4-state Potts model on the strained honeycomb lattice, with J₁, J₂, J₃ and J₄

The infinite strained honeycomb lattice has sites (0,0), (0,2), repeated with periods (1,3) and (−1,3), with metric R² = 4x² + y². Each site has one of 4 colours s, and H = Σ J δ(sᵢ, sⱼ), counting each pair once, with couplings labelled by symmetry class.

class | R² | example | pairs per site
1 | 4 | (0,0) to (0,2) | 1/2
2 | 5 | (1,−1) to (0,0) | 1
3 | 13 | (0,0) to (1,3) | 2
4 | 16 | (0,0) to (2,0) | 1

Bound the ground-state energy per site, E₀, for (J₁, J₂, J₃, J₄) = (5, −2, −2, 1), (−4, −3, 1, 1) and (3, −2, −2, 1).

With spatial averages P = ⟨δ(sᵢ, sⱼ)⟩, the energy per site is E = (1/2)J₁P₁ + J₂P₂ + 2J₃P₃ + J₄P₄. An inequality that holds in every state of a small cluster can be averaged over all the cluster's symmetry images. That makes it a linear constraint on these moments in any configuration, periodic or not. Below, a, b, c, … are the values on a cluster's sites, in order, and brackets give the classes of their pairs. Each step adds a constraint that the last optimum violates, and minimizes E again. The steps were picked from a wider search, with the final certificate known.

For (5, −2, −2, 1), E = (5/2)P₁ − 2P₂ − 4P₃ + P₄. Term by term, E ≥ −6 at the moments (P₁, P₂, P₃, P₄) = (0, 1, 1, 0).
On the triangle a (1,−1), b (0,0), c (0,2) [bc in class 1; ab in 2; ac in 3], weights −1, 1, 1 give ⟨Σ N²⟩ = 3 + 2P₁ − 2P₂ − 2P₃ ≥ 1, or L₁ = 1 + P₁ − P₂ − P₃ ≥ 0. Here N is the total weight of the sites of one colour, and 4 integers with a given sum have the least Σ N² when as equal as possible. It was −1 at the last optimum; now linear programming gives E ≥ −4 at (0, 0, 1, 0).
On the triangle a (0,0), b (2,0), c (1,3) [ac, bc in 3; ab in 4], weights 1, 1, −1 give ⟨Σ N²⟩ = 3 − 4P₃ + 2P₄ ≥ 1, or L₂ = 1 − 2P₃ + P₄ ≥ 0. It was −1; now E ≥ −3 at (0, 1/2, 1/2, 0).
The certificate is E + 3 = 2L₁ + L₂ + (1/2)P₁, in which no term is negative. From above, a search of periodic cells suggests colour 1 where y ≡ 2 mod 3; otherwise colour 2 (2-site cell). Per cell 0 of 1, 0 of 2, 4 of 4 and 2 of 2 pairs are alike, and the moments are (0, 0, 1, 1), so E₀ = −3.
Relative to the ordering energy (a uniformly random configuration’s energy minus this one’s), −5/8 + 3 = 19/8, the gap went 126%, 42%, 0, and dropping one constraint reopens it to 84% (L₁) or 42% (L₂).

For (−4, −3, 1, 1), E = −2P₁ − 3P₂ + 2P₃ + P₄. With L₁ and L₂, E ≥ −5 at (1, 1, 0, 0).
On the sites of L₁, weights 1, −1, 1 give ⟨Σ N²⟩ = 3 − 2P₁ − 2P₂ + 2P₃ ≥ 1, or L₃ = 1 − P₁ − P₂ + P₃ ≥ 0. It was −1; now E ≥ −3 at (1/2, 1, 1/2, 0).
On (1,−1), (0,0), (2,0) [ab, ac in 2; bc in 4], weights −1, 1, 1 give ⟨Σ N²⟩ = 3 − 4P₂ + 2P₄ ≥ 1, or L₄ = 1 − 2P₂ + P₄ ≥ 0. It was −1; now E ≥ −5/2 at (1, 1/2, 1/2, 0).
The certificate is E + 5/2 = 2L₃ + (1/2)L₄ + (1/2)P₄. Take colour 1 where 3x − y ≡ 0, 10 mod 12; otherwise colour 2 (4-site cell). Per cell 2 of 2, 2 of 4, 4 of 8 and 0 of 4 pairs are alike, which matches the optimum, so E₀ = −5/2.
Relative to the ordering energy, −1/2 + 5/2 = 2, the gap went 125%, 25%, 0, and dropping one constraint reopens it to 75% (L₃) or 25% (L₄). For general couplings the multipliers are (−J₁ − 4J₃)/4 on L₂, −J₁/2 on L₃, (J₁ − 2J₂)/4 on L₄ and (J₂ + 2J₃ + 2J₄)/2 on P₄. Varying J₃ alone, the proof holds for 1/2 ≤ J₃ ≤ 1. Below 1/2 the structure is beaten by colour 1 everywhere, with moments (1, 1, 1, 1).

For (3, −2, −2, 1), E = (3/2)P₁ − 2P₂ − 4P₃ + P₄. With L₁ to L₄, E ≥ −7/2 at (1, 1, 1, 1).
The certificate is E + 7/2 = (3/2)L₁ + L₂ + (1/2)(1 − P₂) + (1/2)(1 − P₃). Take colour 1 everywhere. Per cell 1 of 1, 2 of 2, 4 of 4 and 2 of 2 pairs are alike, which matches the optimum, so E₀ = −7/2.
Relative to the ordering energy, −7/8 + 7/2 = 21/8, dropping one constraint reopens the gap to 57% (L₁) or 29% (L₂). As P₁ = 1 + L₁ − (1 − P₂) − (1 − P₃), and P₁ ≤ 1 always, any configuration within ε of E₀ has 1 − 2ε ≤ P₁ ≤ 1.

The searches whose results were kept took under 0.01 s, with candidate clusters and inequalities already listed.